Lowest level of a quantum-well structure with 200 meV barriers

In this cross-section the outer rectangles reach to infinity. The inner columns are 6, 5 and 5 nm wide, and the inner rows, from the top, 5, 5 and 3 nm high.

  1   [2]   3    4    5
  6   [7]  [8]  [9]  10
 11  [12]  13  [14] [15]
 16  [17]  18  [19]  20
 21   22   23   24   25

Brackets mark the well material, with V = 0 and effective mass m = 0.1. Elsewhere V = 200 meV and m = 0.1. Bound the lowest level E of −∇·c∇ + V in the plane, where c = (38.1/m) meV·nm², and its binding energy below the continuum of the quantum wells. Then bound the probabilities of some well-occupied rectangles.

Bounds, including those on the binding energy and probabilities, are rounded outwards (lower ones down, upper ones up). Gaps, binding energies and the probabilities' ranges come from the printed bounds.

In meV and nm, c = 381.0 throughout. Motion along any one column or row costs at least that line's one-dimensional lowest level ε.

line | well widths | ε ≥
column 1, 6, 11, 16, 21 | no well | 200
column 2, 7, 12, 17, 22 | unbounded | 0
column 3, 8, 13, 18, 23 | 5 nm | 59.9
column 4, 9, 14, 19, 24 | 13 nm | 15
column 5, 10, 15, 20, 25 | 5 nm | 59.9
row 1, 2, 3, 4, 5 | 6 nm | 47.6
row 6, 7, 8, 9, 10 | 16 nm | 10.6
row 11, 12, 13, 14, 15 | 6 nm and unbounded | 0
row 16, 17, 18, 19, 20 | 6 nm and 5 nm | 47.5
row 21, 22, 23, 24, 25 | no well | 200

The outermost lines put the continuum's edge between 47.646 and 47.647. With ε as the potential along the other axis, and c throughout, the adiabatic bound is E ≥ 33.3 by columns and 19.8 by rows. Hard walls around a 6 nm strip give E ≤ 381.0×π²/36 ≤ 104.5, too high to show binding.

Hersch's method gives each shared border its own number p, and adds p∫ψ² over that border to the energy on one side and −p∫ψ² on the other, which changes nothing in total. Each rectangle then separates into intervals with these Robin coefficients at their ends (c∂ψ/∂n + pψ = 0), and E is at least the lowest rectangle's level. The table gives each interval's two coefficients and its ground state, with rounded constants and coordinates measured within the rectangle, and adds up the exact levels, each rounded down.

rectangle | x ends: ground state | y ends: ground state | level ≥
1 | (open, −245): exp(0.643x) | (−20, open): exp(−0.0525y) | 200 − 157.6 − 1.1 = 41.3
2 | (245, 180): sin(0.339x + 0.49) | (−35, open): exp(−0.0919y) | 43.7 − 3.3 = 40.4
3 | (−180, 0): cosh(0.480(5−x)) | (−165, open): exp(−0.433y) | 200 − 87.9 − 71.5 = 40.6
4 | (0, 215): cos(0.235x) | (−260, open): exp(−0.682y) | 200 + 21.0 − 177.5 = 43.5
5 | (−215, open): exp(−0.564x) | (−120, open): exp(−0.315y) | 200 − 121.4 − 37.8 = 40.8
6 | (open, −250): exp(0.656x) | (20, 20): cos(0.142y − 0.35) | 200 − 164.1 + 7.6 = 43.5
7 | (250, 40): sin(0.262x + 0.38) | (45, 35): cos(0.196y − 0.54) | 26.1 + 14.6 = 40.7
8 | (−40, 15): cosh(0.139(5−x) + 0.29) | (165, 165): cos(0.354y − 0.89) | −7.4 + 47.7 = 40.3
9 | (−15, 175): sin(0.194(5−x) + 0.40) | (15, 260): sin(0.268(5−y) + 0.37) | 14.3 + 27.4 = 41.7
10 | (−175, open): exp(−0.459x) | (−170, 120): cosh(0.448(5−y) + 0.87) | 200 − 80.4 − 76.5 = 43.1
11 | (open, −250): exp(0.656x) | (90, −20): sin(0.136y + 0.52) | 200 − 164.1 + 7.0 = 42.9
12 | (250, 155): sin(0.332x + 0.47) | (95, −45): sinh(0.0513y + 0.21) | 41.8 − 1.1 = 40.7
13 | (−155, −140): cosh(0.471(5−x) − 1.0) | (45, −165): cosh(0.439y + 0.28) | 200 − 84.5 − 73.6 = 41.9
14 | (140, 65): cos(0.288x − 0.91) | (95, −15): sin(0.154y + 0.55) | 31.6 + 8.9 = 40.5
15 | (−65, open): exp(−0.171x) | (220, 170): sin(0.374y + 0.57) | −11.1 + 53.2 = 42.1
16 | (open, −235): exp(0.617x) | (190, −90): sinh(0.155y + 0.32) | 200 − 145.0 − 9.2 = 45.8
17 | (235, 245): sin(0.353(6−x) + 0.50) | (270, −95): sinh(0.127y + 0.18) | 47.5 − 6.2 = 41.3
18 | (−245, −240): cosh(0.681(5−x) − 1.6) | (180, −45): sin(0.214y + 0.42) | 200 − 176.6 + 17.3 = 40.7
19 | (240, 110): sin(0.350x + 0.51) | (275, −95): sinh(0.124y + 0.17) | 46.7 − 5.9 = 40.8
20 | (−110, open): exp(−0.289x) | (215, −220): cosh(0.578y + 2.2) | 200 − 31.8 − 127.3 = 40.9
21 | (open, −155): exp(0.407x) | (open, −190): exp(0.499y) | 200 − 63.1 − 94.8 = 42.1
22 | (155, 135): cos(0.300x − 0.93) | (open, −270): exp(0.709y) | 200 + 34.3 − 191.4 = 42.9
23 | (−135, −135): cosh(0.442x − 1.1) | (open, −180): exp(0.472y) | 200 − 74.4 − 85.1 = 40.5
24 | (135, 120): cos(0.322x − 0.83) | (open, −275): exp(0.722y) | 200 + 39.4 − 198.5 = 40.9
25 | (−120, open): exp(−0.315x) | (open, −215): exp(0.564y) | 200 − 37.8 − 121.4 = 40.8

Hence E ≥ 40.3, set by rectangle 8. Subdividing tightens this. Each row below uses the optimal p on its grid for the lower bound, and Rayleigh–Ritz with piecewise biquadratic functions for the upper one. Those end in exponential tails.

parts per inner side | per open side | numbers p | lower | upper | gap/binding | time
1 | 1 | 40 | 40.87 | 44.54 | 72% | 9 ms
2 | 2 | 180 | 42.00 | 42.79 | 16% | 20 ms
4 | 4 | 760 | 42.39 | 42.57 | 3.5% | 80 ms
8 | 8 | 3120 | 42.512 | 42.555 | 0.84% | 0.4 s
16 | 17 | 13284 | 42.542 | 42.554 | 0.24% | 1.9 s

It binds by 5.092 to 5.105 meV (the table divides by the first), where the adiabatic bound allows 14.4 and the certificate 7.4.

Add a potential ±v where the ground state has probability P. As a trial state it gives E(±v) ≤ E ± vP, so with E ≤ 42.554, Hersch's lower bounds on E(+v) and E(−v) confine P.

place | v | E(+v) ≥ | E(−v) ≥ | proved range of P | best trial state
7 | 2 | 43.080 | 41.913 | 26.3% to 32.1% | 29.2%
2 | 1 | 42.734 | 42.271 | 18.0% to 28.3% | 23.2%
8 | 5 | 43.199 | 41.744 | 12.9% to 16.2% | 14.4%
12 | 2 | 42.746 | 42.260 | 9.6% to 14.7% | 12.2%
the barrier | 5 | 42.880 | 42.134 | 6.5% to 8.4% | 7.5%